³⁶Ar in the d5/2–s1/2–d3/2 shell model with a surface delta force, spin 0

³⁶Ar is modelled as ten protons and ten neutrons outside an inert ¹⁶O core, in the finite basis of the orbits 0d5/2, 1s1/2 and 0d3/2 at ε = 0, 0.9 and 5.1 MeV. They interact only through the surface delta force −4πA δ(Ω₁₂), with all radial integrals set to 1 and A = 1.5 MeV for pairs of isospin 0 and 1 MeV for isospin 1. Bound E, the lowest of the 46 levels with spin I = 0.

After allowing for any numerical error, bounds are rounded outwards (lower ones down, upper ones up). Gaps come from the printed numbers, and each set of other percentages is rounded to sum to 100%, counting any unlisted rest.

Diagonal elements of the interaction V, in MeV:
d5/2–d5/2, J = 0…5: −3.00, −2.44, −0.69, −1.37, −0.29, −2.14
d5/2–s1/2, J = 2, 3: −1.20, −3.00 (T = 0) and −1.20, 0 (T = 1)
d5/2–d3/2, J = 1…4: −5.40, −2.14, −1.11, −2.14 (T = 0) and 0, −0.34, 0, −1.14 (T = 1)
s1/2–s1/2, J = 0, 1: −1.00, −1.50
s1/2–d3/2, J = 1, 2: −3.00, −1.80 (T = 0) and 0, −0.80 (T = 1)
d3/2–d3/2, J = 0…3: −2.00, −1.80, −0.40, −1.80
Between J = 0 pairs in d5/2, s1/2, d3/2, V ≈ [−3.00, −1.73, −2.45; −1.73, −1.00, −1.41; −2.45, −1.41, −2.00].

Average over all determinants of protons (d5/2)⁶ (s1/2)² (d3/2)², neutrons (d5/2)⁶ (s1/2)² (d3/2)². Pair counts times means of the unrounded V, isospin 0 then 1, are 21·(−1.9286) + 45·(−0.6000) for d5/2–d5/2, 12·(−2.2500) + 36·(−0.5000) for d5/2–s1/2, 12·(−2.2500) + 36·(−0.5000) for d5/2–d3/2, 3·(−1.5000) + 3·(−1.0000) for s1/2–s1/2, 4·(−2.2500) + 12·(−0.5000) for s1/2–d3/2 and 2.5·(−1.8000) + 3.5·(−0.6667) for d3/2–d3/2. With Σε = 24, this centroid, taken without regard to spin, is −162.83.

H is the sum over 190 pairs of V + (ε₁ + ε₂)/19, whose lowest eigenvalues, with their (J, T), are at least −8.808 (1, 0), −5.815 (0, 1), −5.073 (3, 0), −4.912 (2, 0), −4.806 (1, 0), −3.259 (2, 1), −2.143 (5, 0), −1.875 (4, 0), −1.668 (3, 0) and −1.223 (4, 1). So E ≥ 190·(−8.808) ≥ −1673.52. By Yang's bound one pair state holds at most 20·6/(2·24) = 5/2 pairs, so filling the multiplets gives E ≥ (15/2)·(−8.808) + (15/2)·(−5.815) + (35/2)·(−5.073) + (25/2)·(−4.912) + (15/2)·(−4.806) + (75/2)·(−3.259) + (55/2)·(−2.143) + (45/2)·(−1.875) + (35/2)·(−1.668) + (65/2)·(−1.223) ≥ −588.17.

Minimizing ⟨H⟩ over two-body density matrices that obey necessary conditions gives a lower bound. Coupled to good angular momentum, the matrix has 63 entries, with ⟨I²⟩ = 0. D, Q and G require ⟨O†O⟩ ≥ 0 for O = aa, a†a† and a†a, and T1 and T2 require ⟨O†O + OO†⟩ ≥ 0 for a†a†a† and a†a†a, in blocks labelled by the rank and isospin of O. Where a row's optimum clearly violates a block not yet imposed, one is named.
conditions | blocks, largest size | E ≥ | gap | violated eigenvalue | time
D | 10, 5 | −1203.41 | 8471% | G(0, 1): −20 | 30 ms
DQ | 20, 5 | −186.96 | 99% | G(0, 1): −0.36 | 50 ms
DG | 22, 8 | −183.35 | 69% | Q(2, 1): −0.19 | 0.1 s
DQG | 32, 8 | −176.65 | 14% | T2(3/2, 1/2): −0.042 | 0.2 s
+T1 | 45, 22 | −176.65 | 14% | T2(3/2, 1/2): −0.042 | 0.3 s
+T2 | 60, 66 | −175.47 | 4.1% | – | 1 s
From above, diagonalization (640 states, 0.2 s) gives −174.97. So −175.47 ≤ E ≤ −174.97 MeV, with the lower bound from the +T2 row, whose own certificate isn't printed. Gaps to that upper bound are shares of 12.14 MeV, the trial state's gain below the centroid.

In the trial state, the DQG certificate's squares make up its gap of 1.68 MeV (G 72%, Q 28%). Of its 12 G blocks, these matter most. Listed, from unrounded values, are the lowest eigenvalue at the DQ optimum, the MeV lost if the block is dropped, its squares' value in the trial state, and the main transitions in its leading square (where that is well determined).
block | eigenvalue | loss | value | transitions
(0, 1) | −0.36 | 0.42 | 0.01 | 56% d5/2→d5/2, 31% d3/2→d3/2, 13% s1/2→s1/2
(1, 0) | −0.17 | 0.30 | 0.03 | –
(3, 0) | −0.19 | 0.25 | 0.41 | 47% d3/2→d5/2, 40% d5/2→d5/2, 8% d3/2→d3/2
(2, 0) | −0.27 | 0.19 | 0.40 | 53% s1/2→d5/2, 22% d5/2→s1/2, 18% d3/2→s1/2
(2, 1) | −0.27 | 0.028 | 0.35 | 29% s1/2→d5/2, 25% d3/2→s1/2, 18% d3/2→d5/2

The orbits' occupations (uncertified), and the number of pairs in the fullest J = 0 isotriplet:
optimum | d5/2 | s1/2 | d3/2 | pairs
DQ | 10.01 | 3.28 | 6.71 | 2.03
DQG | 10.70 | 3.30 | 6.00 | 2.67
+T1 | 10.70 | 3.30 | 6.00 | 2.67
+T2 | 10.92 | 3.36 | 5.72 | 2.98
diagonalization | 10.95 | 3.33 | 5.72 | 3.03

The lowest level of each of these spins, with the same H, has these two lower bounds and upper bound:
I | DQG | +T2 | E ≤
0 | −176.65 | −175.47 | −174.97
2 | −175.44 | −174.26 | −172.62
4 | −171.98 | −170.61 | −169.21
6 | −165.44 | −164.55 | −162.33
8 | −155.73 | −155.71 | −155.70
Above the I = 0 level, I = 2 lies at 0.71 to 2.85, I = 4 lies at 4.36 to 6.26 and I = 6 lies at 10.42 to 13.14 MeV, and I = 8 lies above it too.